Adding strictly correlated electrons to 5 sites of a triangular lattice

A finite lattice model has any number of electrons, at most one per site. Along two unit vectors at 60°, the sites are A (0,0), B (1,0), C (3,0), D (4,0), E (3,1):

  A B   C D
         E

The Coulomb pair energy 60/r is rounded to w = 60, 30, 23, 20, 17, 15 at squared distances r² = 1, 4, 7, 9, 13, 16. For 0 ≤ x ≤ 0.55 the mean occupations are ρ = A x, B 0.15 + x, C 0.95, D 0.45 + x, E 0.7. A plan is a mixture of configurations (lists of occupied sites) with these means, and V(x) is the least mean repulsion of any plan.

The pair energies are
   B  C  D  E
A 60 20 15 17
B    30 20 23
C       60 60
D          60

Lower bounds. For a potential u on the sites, let c be the least of repulsion minus summed u over the 32 configurations. Averaging over a plan gives V(x) ≥ c + Σ u_i ρ_i(x), a line of slope u_A + u_B + u_D. Each u below is optimal at the stated x, and a configuration that attains c is in brackets.
1. At x = 0, u = (35, 50, 127, 120, 120) has c = 95 − 282 = −187 (ACD) and Σuρ = 266.15 + 205x, so V ≥ 79.15 + 205x.
2. At x = 0.55, u = (95, 116, 153, 140, 143) has c = 205 − 504 = −299 (ABCD) and Σuρ = 325.85 + 351x, so V ≥ 26.85 + 351x.
3. Lines 1 and 2 cross at x ≈ 0.36, where u = (52, 68, 145, 135, 138) has c = 232 − 470 = −238 (ACDE) and Σuρ = 305.3 + 255x, so V ≥ 67.3 + 255x.
4. Lines 1 and 3 cross at x ≈ 0.24, where u = (37, 53, 130, 120, 123) has c = 97 − 290 = −193 (ACE) and Σuρ = 271.55 + 210x, so V ≥ 78.55 + 210x.
5. Lines 2 and 3 cross at x ≈ 0.42, where u = (52, 73, 150, 140, 143) has c = 232 − 485 = −253 (ACDE) and Σuρ = 316.55 + 265x, so V ≥ 63.55 + 265x.
6. Lines 1 and 4 cross at x = 0.12, where u = (37, 52, 129, 120, 122) has c = 95 − 286 = −191 (ACD) and Σuρ = 269.75 + 209x, so V ≥ 78.75 + 209x.
7. Lines 2 and 5 cross at x ≈ 0.43, where u = (92, 113, 150, 140, 143) has c = 195 − 488 = −293 (ABDE) and Σuρ = 322.55 + 345x, so V ≥ 29.55 + 345x.

Upper bounds. At both ends, and wherever the highest line changes, a plan attains it:
x = 0: 0.55 CE + 0.2 CD + 0.1 BCD + 0.1 CDE + 0.05 BDE costs 0.55·60 + 0.2·60 + 0.1·110 + 0.1·180 + 0.05·103 = 79.15.
Lines 1 and 6, x = 0.4/4 = 0.1: 0.45 CE + 0.2 BCD + 0.2 CDE + 0.1 ACD + 0.05 BDE costs 0.45·60 + 0.2·110 + 0.2·180 + 0.1·95 + 0.05·103 = 99.65.
Lines 6 and 4, x = 0.2: 0.3 BCD + 0.3 CDE + 0.2 ACE + 0.15 CE + 0.05 BDE costs 0.3·110 + 0.3·180 + 0.2·97 + 0.15·60 + 0.05·103 = 120.55.
Lines 4 and 3, x = 11.25/45 = 0.25: 0.35 CDE + 0.3 BCD + 0.25 ACE + 0.05 BCE + 0.05 BDE costs 0.35·180 + 0.3·110 + 0.25·97 + 0.05·113 + 0.05·103 = 131.05.
Lines 3 and 5, x = 3.75/10 = 0.375: 0.375 ACDE + 0.3 BCD + 0.175 BCE + 0.1 CDE + 0.05 BDE costs 0.375·232 + 0.3·110 + 0.175·113 + 0.1·180 + 0.05·103 = 162.925.
Lines 5 and 7, x = 34/80 = 0.425: 0.425 ACDE + 0.3 BCD + 0.125 BCE + 0.1 BCDE + 0.05 BDE costs 0.425·232 + 0.3·110 + 0.125·113 + 0.1·253 + 0.05·103 = 176.175.
Lines 7 and 2, x = 2.7/6 = 0.45: 0.4 ACDE + 0.3 BCD + 0.15 BCDE + 0.1 BCE + 0.05 ABDE costs 0.4·232 + 0.3·110 + 0.15·253 + 0.1·113 + 0.05·195 = 184.8.
x = 0.55: 0.35 BCDE + 0.3 ACDE + 0.2 ABCD + 0.1 BCD + 0.05 ABDE costs 0.35·253 + 0.3·232 + 0.2·205 + 0.1·110 + 0.05·195 = 219.9.
Mixing neighbouring plans attains it in between, so V is exact throughout. Its greatest sag below its end-to-end chord is 12.19, and relative to that the largest gap was 50% with 2 lines, 4.8% with 3, 3.8% with 4 and 1.1% with 5 or 6.

At a kink two potentials are optimal, so their difference stops a combination of counts n from fluctuating:
x | slope | in every optimal plan
0.1 | 205 → 209 | n(ABCE) = 2
0.2 | 209 → 210 | n(BCE) = 2
0.25 | 210 → 255 | n(ABCDE) = 3
0.375 | 255 → 265 | n(BCDE) = 3
0.425 | 265 → 345 | n(AB) = 1
0.45 | 345 → 351 | n(ABC) = 2
For any bias b between 265 and 345, V(x) − bx is least at x = 0.425. Of the slope's overall rise of 146, the kink where the total number is sharp carries 45 at x = 0.25 (three electrons).